Moment hierarchy for the mixed-spin (1/2, 3/2) Heisenberg model on the two-sublattice body-centred cubic lattice

Spins 1/2 (A sites) and 3/2 (B sites) sit on the infinite body-centred cubic lattice. Its 3D cell has two sites (A, B), and B(−1,0,0) is B shifted by (−1,0,0) cells. Each cell's eight bonds are equivalent, with J = 1: A–B, A–B(−1,0,0), A–B(0,−1,0), A–B(0,0,−1), A–B(−1,−1,0), A–B(−1,0,−1), A–B(0,−1,−1), A–B(−1,−1,−1).
H = Σ J Sᵢ·Sⱼ counts each bond once, with ħ = 1. Bound the ground-state energy per site, e.

Bounds and proved ranges are rounded outwards (lower ends down, upper ends up), and a tiny safety margin can shift even round values. Gaps and percentages come from the printed numbers.

Let c be the mean of ⟨S·S⟩ over the bonds. Then e = 4c. Squares give a first bound. Their four-spin terms cancel by S×S = iS, and an unbonded pair is given its extreme S·S.
Let S be A's spin, and L the sum over B, B(−1,0,0), B(0,−1,0), B(0,0,−1), B(−1,−1,0), B(−1,0,−1), B(0,−1,−1), B(−1,−1,−1). For U = −13S − 0.5 L + iS×L and V = 6.5 + S·L,
  0 ≤ U†·U + V² = 169 + 50S·L + L².
On average S·L = 8c and L² ≤ 156, so 400c ≥ −325.
Multiplying by 0.01 gives e ≥ −3.2500.

Any state bounds e from above. These repeat a unit along the given cell vectors, perhaps with commuting or disjoint gates on top, so that interval arithmetic can evaluate them on the infinite lattice.
optimized unit | repeated by | e ≤
two unentangled spins | (1,0,0) (0,1,0) (0,0,1) | −3 + 10⁻⁶
two spins with 8 commuting gates exp(−iθSᶻSᶻ), one a bond, in local axes | (1,0,0) (0,1,0) (0,0,1) | −3.1932
two 10-site clusters | (2,0,−1) (1,0,2) (0,2,0) | −3.0859
one 10-site cluster joined by two 3-site and one 2-site gate | (1,0,1) (1,−1,−1) (0,2,−1) | −3.1128

The matrix ⟨P†Q⟩ over any list of operators is positive semidefinite in every state. A ground state averaged over symmetries keeps its energy, so entries can be equated under translations and 48 point operations, and many vanish or coincide by spin symmetries and time reversal. Optimizing over the remaining entries, or moments, is a semidefinite program, whose dual certificate is verified in interval arithmetic. Lists are centred on A and B, with 1 included, and reach is the sum of an operator's sites' distances from the centre, in bonds. For example, with A, B, B(−1,0,0) as sites 0 to 2, the matrix's real part, summed over components, includes
P \ Q | S₀ | S₁ | S₂ | iS₀×S₁ | iS₀×S₂
S₀ | 3/4 | c | c | −c | −c
S₁ | c | 15/4 | ⟨S₁·S₂⟩ | c | 0
S₂ | c | ⟨S₁·S₂⟩ | 15/4 | 0 | c
iS₀×S₁ | −c | c | 0 | 15/8 − (1/2)c | (1/2)⟨S₁·S₂⟩
iS₀×S₂ | −c | 0 | c | (1/2)⟨S₁·S₂⟩ | 15/8 − (1/2)c

rung | operators added (how many at each centre) | moments | e ≥ | relative gap to −3.1932 | seconds
1 | Sᵢ to reach 1 (9+9) | 7 | −6.7083 | 110% | <0.1
2 | Sᵢ to reach 2 (35+35) | 22 | −6.7083 | 110% | <0.1
3 | Sᵢ·Sⱼ on bonds to reach 3 (64+64) | 74 | −4.0001 | 25% | 0.1
4 | Sᵢ×Sⱼ on bonds to reach 3 (64+64) | 169 | −3.3915 | 6.2% | 0.5
5 | rank-2 SᵢSⱼ on bonds to reach 3 (64+64) | 169 | −3.3886 | 6.1% | 0.7
6 | products of spins two steps apart to reach 2 (162+162) | 544 | −3.2223 | 0.91% | 2
7 | three-spin products to reach 2 (112+112) | 560 | −3.2209 | 0.87% | 4
8 | Sᵢ to reach 3 (91+91); Sᵢ·Sⱼ on bonds to reach 5 (216+216); rank-2 SᵢSⱼ on bonds to reach 5 (216+216); three-spin products to reach 3 (336+336) | 2240 | −3.2166 | 0.73% | 38
Rank 2 is the symmetric traceless part of the tensor product, and pairs two steps apart get all three products. Three-spin products live on connected triples, as Sᵢ(Sⱼ·Sₖ) and Sᵢ·(Sⱼ×Sₖ). The levels of an eight-arm star require 8c ≥ −6.5, but rungs 1, 2, 3, 4 and 5 have −13.417, −13.417, −8.000, −6.783 and −6.777. Rung 6 has −6.445.

Starting from rung 7's −3.2209, each group of operators is either dropped or extended by one shell, and the extensions' gains were used to choose rung 8:
operators | e ≥ if dropped | next reach (how many) | moments | e ≥ if extended
Sᵢ | −3.2498 | 3 (91+91) | 690 | −3.2185
Sᵢ·Sⱼ on bonds | −3.2234 | 5 (216+216) | 867 | −3.2208
Sᵢ×Sⱼ on bonds | −3.2499 | 5 (216+216) | 1162 | −3.2185
rank-2 SᵢSⱼ on bonds | −3.2209 | 5 (216+216) | 1469 | −3.2209
products of spins two steps apart | −3.2421 | not run | – | –
three-spin products | −3.2223 | 3 (336+336) | 925 | −3.2172
Of the extensions that were run, that of three-spin products gains most, 0.0037 or 13% of that rung's gap. Adding Sᵢ·Sⱼ on bonds gained 2.7082 at first, but only 0.0025 of that is lost by dropping them now.

Rung 8 raises the −3.2500 worked out above to −3.2166, with a separate certificate that isn't printed. So −3.2166 ≤ e ≤ −3.1932, which is 0.1932 to 0.2166 below the unentangled state's −3. Quantum Monte Carlo on 1024 sites at temperature 1/20 gives an uncertified −3.2087 ± 0.0006, 34% of the way from the lower bound to the upper. Minimizing and maximizing a mean under rung 7 and e ≤ −3.1932 bounds it too.
symmetry-averaged mean | rung 8, uncertified | proved range
S·S on A–A(1,0,0) (2 steps) | 0.237 | 0.217 to 0.247
S·S on A–A(1,1,0) (2 steps) | 0.231 | 0.207 to 0.245
S·S on A–B(1,0,0) (3 steps) | −0.704 | −0.756 to −0.638
S·S on A–B(1,1,0) (3 steps) | −0.704 | −0.766 to −0.616
S·S on A–A(2,0,0) (4 steps) | 0.234 | ≥ 0.112